Sums of squares for a spin-½ chain of period two with YXY, Z and X terms

Each cell n ∈ ℤ has two spins ½, with Pauli matrices (Xₙ, Yₙ, Zₙ) and (X′ₙ, Y′ₙ, Z′ₙ), and

H = Σₙ [YₙX′ₙYₙ₊₁ + 0.75 Z′ₙ + Xₙ].

Bound the ground-state energy per cell, e, by writing H as a constant plus squares.

Bounds are rounded outwards (lower ones down, upper ones up), but values after ≈ are rounded to the nearest. Gaps come from the printed numbers.

Term by term, e ≥ −2.75. Anticommuting terms do better: (Y₁X′₁Y₂ + X₁)² = 2, which leaves 0.75Z′₁, so e ≥ −0.75 − √2 ≥ −2.165.

A square A†A has a nonnegative mean, and a Pauli string's lies in [−1, 1]. Write ≃ for equality once summed over translates.
A = 8 + 7X₁ + 4Y₁X′₁Y₂ has A†A = 129 + 112X₁ + 64Y₁X′₁Y₂.
B = 8 + 7Z′₁ + 4Y₁X′₁Y₂ has B†B = 129 + 112Z′₁ + 64Y₁X′₁Y₂.
The summand of H is then ≃ (1/112) A†A + (3/448) B†B − 129/64, so e ≥ −129/64 ≈ −2.0156.

A better choice:
C = 9 + 2X₂ − 6X₂Z′₂ + 6Y₁X′₁Y₂ + 2Z₁Y′₁Y₂ has C†C = 161 + 36X₂ − 24Z′₂ − 24X₁Z′₁ − 108X₂Z′₂ + 108Y₁X′₁Y₂ + 36Z₁Y′₁Y₂ ≃ 161 + 36X₁ − 24Z′₁ − 132X₁Z′₁ + 108Y₁X′₁Y₂ + 36Z₁Y′₁Y₂.
D = 10 + 6X₁ + 8Z′₁ + 5X₁Z′₁ + 5Y₁X′₁Y₂ has D†D = 250 + 200X₁ + 220Z′₁ + 196X₁Z′₁ + 100Y₁X′₁Y₂ − 50Z₁Y′₁Y₂.
The summand of H is then ≃ 0.00556 C†C + 0.004 D†D − 1.89516 − 0.00016 X₁ + 0.00344 Z′₁ − 0.05008 X₁Z′₁ − 0.00048 Y₁X′₁Y₂ − 0.00016 Z₁Y′₁Y₂, so e ≥ −1.94948, after subtracting the sizes of the leftover strings.

Matrix-product states of bond dimension χ give e ≤ −1.932381 (χ = 2) and −1.932391 (χ = 4 to 32). From its unrounded means, the best has ⟨C†C⟩ = 1.64 and ⟨D†D⟩ = 0.78. With their weights these contribute 0.0091 + 0.0031 = 0.0122 to its excess of about 0.0171 over −1.94948, and the leftover strings the rest. The best product state found has −1.750000, which puts the correlation energy at about 0.182391. Gaps to −1.932391 below are fractions of that.

A semidefinite program finds the best squares built from all strings, of limited length, in a window of sites (ordered 1, 1′, 2, …), with leftover terms of H bounded by their size:

most factors | most sites spanned | window | strings | e ≥ | gap | time
1 | 1 | 4 | 13 | −2.75 | 448% | 0.02 s
1 | 1 | 12 | 37 | −2.75 | 448% | 0.02 s
2 | 2 | 4 | 40 | −1.9392 | 3.7% | 0.03 s
2 | 2 | 10 | 112 | −1.93313 | 0.41% | 0.05 s
2 | 3 | 6 | 100 | −1.93273 | 0.19% | 0.06 s
3 | 3 | 4 | 112 | −1.9392 | 3.7% | 0.04 s
3 | 3 | 6 | 208 | −1.93272 | 0.18% | 0.1 s
2 | 3 | 10 | 184 | −1.93273 | 0.19% | 0.08 s
3 | 3 | 8 | 304 | −1.932413 | 0.012% | 0.2 s
3 | 3 | 12 | 496 | −1.932393 | 0.0011% | 0.3 s

So −1.932393 ≤ e ≤ −1.932391. The lower bound comes from the row (3, 3, 12), by a separate certificate that is not printed.

uncertified mean | best row's optimum | trial state
YₙX′ₙYₙ₊₁ | −0.365 | −0.365
Z′ₙ | −0.929 | −0.929
Xₙ | −0.870 | −0.870
XₙZ′ₙ | 0.929 | 0.929
ZₙY′ₙYₙ₊₁ | 0.328 | 0.328